Matching powers in a factorization for a sextic double well

(a) A particle on the line has H = −d²/dx² + V with V = x⁶ − 6x³ − 3x²/2 (ħ²/2m = 1). E₀ is its lowest energy. Choose the factorization so as to cancel as much of V as possible. Does it give E₀ exactly?
(b) As in (a), with V = 4x⁶ − 12x³ − 9x²/2.

Bounds are rounded outwards (lower ones down, upper ones up). Gaps and percentages come from the rounded numbers as printed.

(a) For real W(x), integrating ‖ψ′ + Wψ‖² by parts gives H = A†A + U, with A = d/dx + W and U = V + W′ − W². As A†A ≥ 0, E₀ ≥ inf U, and a number lies under U if the difference can be written with no negative term. Take W = ax³ + bx² + kx + s, and cancel the coefficients in U of
  x⁶: 1 − a² = 0, take a = 1
  x⁵: −2ab = −2b = 0, so b = 0
  x⁴: −2ak − b² = −2k = 0, so k = 0
  x³: −2as − 2bk − 6 = −2s − 6 = 0, so s = −3

With W = x³ − 3,
  W′ = 3x² and W² = x⁶ − 6x³ + 9
  U = 3x²/2 − 9
  U + 9 = 3x²/2 ≥ 0
so E₀ ≥ −9, though not with equality, as U isn't constant.

It pays to cancel less. For W = 29x³/30 − 5/2,
  W′ = 29x²/10 and W² = 841x⁶/900 − 29x³/6 + 25/4
  U = 59x⁶/900 − 7x³/6 + 7x²/5 − 25/4
  U + 515/81 = 59x⁶/900 − 7x³/6 + 7x²/5 + 35/324 = (x − 5/3)²[(59/900)x²(x + 5/3)² + (59/162)(x + 23/354)² + 20791/573480] + (1/405)(x − 10/9)² ≥ 0
so E₀ ≥ −515/81 > −6.36.

Upper bound. The mean energy of any trial state is at least E₀. Take ψ = φ = e^(−3(x − 4/3)²), so that ψ′/φ = 8 − 6x. Averaging over the normalized φ², x is Gaussian with mean 4/3 and variance 1/12, so ⟨x⟩ = 4/3, ⟨x²⟩ = 67/36, ⟨x³⟩ = 73/27 and ⟨x⁶⟩ = 472789/46656. Then
  kinetic = ⟨36x² − 96x + 64⟩ = 67 − 128 + 64 = 3
  potential = ⟨x⁶ − 6x³ − 3x²/2⟩ = 472789/46656 − 146/9 − 67/24 = −414323/46656
and E₀ ≤ 3 − 414323/46656 < −5.88.

So −6.36 ≤ E₀ ≤ −5.88, a gap of 7.9% of the zero-point energy (6.10). Numerically (uncertified) E₀ ≈ −6.140. On the same scale the lower bounds −9.00 and −6.36 miss it by 47% and 3.6%, and the upper by 4.3%.

(b) Take W = ax³ + bx² + kx + s, and cancel the coefficients in U of
  x⁶: 4 − a² = 0, take a = 2
  x⁵: −2ab = −4b = 0, so b = 0
  x⁴: −2ak − b² = −4k = 0, so k = 0
  x³: −2as − 2bk − 12 = −4s − 12 = 0, so s = −3

With W = 2x³ − 3,
  W′ = 6x² and W² = 4x⁶ − 12x³ + 9
  U = 3x²/2 − 9
  U + 9 = 3x²/2 ≥ 0
so E₀ ≥ −9, though not with equality, as U isn't constant.

It pays to cancel less. For W = 2x³ − 9x/80 − 53/20,
  W′ = 6x² − 9/80 and W² = 4x⁶ − 9x⁴/20 − 53x³/5 + 81x²/6400 + 477x/800 + 2809/400
  U = 9x⁴/20 − 7x³/5 + 9519x²/6400 − 477x/800 − 1427/200
  U + 902/125 = (9/20)(x² − 14x/9 + 2/5)² + (841/23040)(x − 72/145)² + x²/512 ≥ 0
so E₀ ≥ −902/125 = −7.216.

Upper bound. Take ψ = φ = e^(−15(x − 1)²/4), so that ψ′/φ = 15/2 − 15x/2. Averaging over the normalized φ², x is Gaussian with mean 1 and variance 1/15, so ⟨x⟩ = 1, ⟨x²⟩ = 16/15, ⟨x³⟩ = 6/5 and ⟨x⁶⟩ = 496/225. Then
  kinetic = ⟨225x²/4 − 225x/2 + 225/4⟩ = 60 − 225/2 + 225/4 = 15/4
  potential = ⟨4x⁶ − 12x³ − 9x²/2⟩ = 1984/225 − 72/5 − 24/5 = −2336/225
and E₀ ≤ 15/4 − 2336/225 = −5969/900 < −6.632.

So −7.216 ≤ E₀ ≤ −6.632, a gap of 7.2% of the zero-point energy (8.11). Numerically (uncertified) E₀ ≈ −7.1859. On the same scale the lower bounds −9.000 and −7.216 miss it by 22% and 0.37%, and the upper by 6.8%.